Temple's bound for an excited level of H₈⁷⁺ as a piece of the square lattice

Nuclei 1–8, each of charge 1, are fixed in the xy plane at (0,1), (1,0), (1,1), (2,1), (3,1), (4,0), (4,1) and (5,1), in units of 1.2. An electron in ℝ³, at distances r₁, …, r₈ from them, has H = −½Δ − 1/r₁ − … − 1/r₈ in atomic units. We enclose the lowest level E that transforms like x under C₂v, about the centroid, from a trial function's mean ⟨H⟩ and variance σ².

Bounds are rounded outwards (lower ones down, upper ones up), and gaps come from the printed numbers. Each basis's ⟨H⟩ and Eckart's numerator are rounded up, and ρ and Eckart's denominator down.

The point group C₂v makes the sites within {1,8}, {2,6}, {3,7} and {4,5} equivalent. The distances, which the sums use unrounded, are
site | to 1 | to 2 | to 3 | to 4 | to 5 | to 6 | to 7 | to 8 | others' charge/distance, summed
1 | 0 | 1.70 | 1.2 | 2.4 | 3.6 | 4.95 | 4.8 | 6 | 2.69
2 | 1.70 | 0 | 1.2 | 1.70 | 2.68 | 3.6 | 3.79 | 4.95 | 3.13
3 | 1.2 | 1.2 | 0 | 1.2 | 2.4 | 3.79 | 3.6 | 4.8 | 3.67
4 | 2.4 | 1.70 | 1.2 | 0 | 1.2 | 2.68 | 2.4 | 3.6 | 3.74

All trial functions below have E's symmetry. If ρ is at most the next level of that symmetry, then ⟨(H−E)(H−ρ)⟩ ≥ 0, so E ≥ ⟨H⟩ − σ²/(ρ − ⟨H⟩) once ⟨H⟩ < ρ. Birman–Schwinger with N Sturmian shells on each of the 8 sites and a bounded tail certifies these floors under the first three such levels:
N | lowest | second | third | time
2 | −6.07 | −5.60 | −5.51 | 20 ms
4 | −4.46 | −3.47 | −3.34 | 20 ms
6 | −4.12 | −3.00 | −2.91 | 80 ms
8 | −4.04 | −2.87 | −2.80 | 0.2 s
12 | −4.016 | −2.820 | −2.759 | 2.9 s
So take ρ = −2.82.

As a first trial function u, add up
3e^(−2.5rᵢ²) for i = 1, and its negative for i = 8;
e^(−0.3rᵢ²) + 5e^(−2.5rᵢ²) for i = 2, and its negative for i = 6;
2e^(−0.3rᵢ²) + 10e^(−2.5rᵢ²) for i = 3, and its negative for i = 7;
5e^(−0.3rᵢ²) + 5e^(−2.5rᵢ²) for i = 4, and its negative for i = 5.
With T = −½Δ and V = T − H, normalized u has ⟨T⟩ = 1.04, ⟨V⟩ = 4.91, ‖Tu‖² = 3.30, 2⟨Tu,Vu⟩ = 14.06 and ⟨V²⟩ = 26.98. So ⟨H⟩ is in [−3.88, −3.87] and σ² = ‖Hu‖² − ⟨H⟩² ≈ 3.30 − 14.06 + 26.98 − 14.98, from unrounded integrals, is at most 1.25, which gives E ≥ −3.88 − 1.25/1.05 ≥ −5.08.

Now give each site Gaussians with exponents 0.025×2.5ʲ, j = 0–32 for s, 0–16 for p, 0–7 for d and 2–5 for f, and keep their combinations of that symmetry; the interval integrals take 35 s. Temple uses the Ritz vector, and Lehmann's bound is Temple's maximized over the basis, which grows in j or in angular momentum, whichever gives the smaller σ². The split is the percentage of σ² within 0.08 of a site, from 0.08 to 0.8, and beyond 0.8 (uncertified).
basis | size | ⟨H⟩ | σ² ≤ | split | Temple | Lehmann | its gap/(−E)
s, j≤4 | 20 | −3.946 | 1.03 | 40/52/8 | −4.87 | −4.76 | 20%
s, j≤7 | 32 | −3.989 | 0.490 | 74/21/5 | −4.41 | −4.37 | 9.5%
s, j≤11 | 48 | −3.990 | 0.159 | 47/37/16 | −4.13 | −4.11 | 3.0%
sp, j≤11 | 144 | −4.0087 | 0.0764 | 95/4/1 | −4.073 | −4.071 | 1.6%
sp, j≤16 | 204 | −4.00876 | 0.0117 | 68/24/8 | −4.0187 | −4.0177 | 0.22%
sp, j≤21 | 224 | −4.00876 | 0.00480 | 22/59/19 | −4.0128 | −4.0121 | 0.083%
spd, j≤21 | 320 | −4.009021 | 0.000916 | 84/11/5 | −4.00980 | −4.00977 | 0.019%
spd, j≤26 | 340 | −4.009021 | 0.000238 | 39/42/19 | −4.00923 | −4.00920 | 0.0045%
spdf, j≤26 | 404 | −4.0090265 | 0.000117 | 70/21/9 | −4.009125 | −4.009116 | 0.0022%
spdf, j≤32 | 428 | −4.0090265 | 4.33×10⁻⁵ | 20/57/23 | −4.009063 | −4.009056 | 0.00074%
In the last row Temple's bound is 4.33×10⁻⁵/1.19 ≈ 3.6×10⁻⁵ under ⟨H⟩, and beats the Sturmian floor −4.016.

Raising the top exponent from 596 to 58208 divides σ² by 6.5 and lifts Temple's bound by 0.054, while the unrounded ⟨H⟩ moves by 4×10⁻⁶. A missing cusp costs variance in proportion to (charge × ψ)² at the site. The best ψ has |ψ| = 0.19 at {1,8}, |ψ| = 0.32 at {2,6}, |ψ| = 0.53 at {3,7} and |ψ| = 0.30 at {4,5}, which, counting every site, predicts shares of 7%, 20%, 55% and 18%; within 0.08 of the sites, the row sp, j≤11 has 7%, 21%, 55% and 17%.

Leaving out some of the 428 functions moves the two unrounded bounds as follows:
left out | ⟨H⟩ rises by | Lehmann falls by
j>11 | 4.6×10⁻⁶ | 0.059
exponents up to 0.0625 | 1.0×10⁻⁷ | 2.7×10⁻⁷
p | 0.00051 | 0.0085
d | 6.9×10⁻⁵ | 0.00087
f | 5.3×10⁻⁶ | 7.4×10⁻⁵
those on {1,8} | 0.0022 | 0.0029
those on {2,6} | 0.0082 | 0.022
those on {3,7} | 0.017 | 0.19
those on {4,5} | 0.0061 | 0.0054

The second level's floor from N = 2, −5.60, is under E itself and can't serve as ρ. With ρ = −3.47 from N = 4, Temple's last gap would be 8.0×10⁻⁵ in place of 3.6×10⁻⁵. Lehmann's method with two levels under ρ = −2.76 gives E ≥ −4.009059, no gain. Its floor for the second level of this symmetry, with the second Ritz value, puts that level in [−2.80911, −2.80857], which is [1.19991, 1.20049] above E. By Eckart's inequality, at most (⟨H⟩ − E)/(ρ − E) ≤ 3.0×10⁻⁵/1.18 ≤ 2.6×10⁻⁵ of the last Ritz vector's squared norm lies outside the true state. Altogether −4.009056 ≤ E ≤ −4.0090265.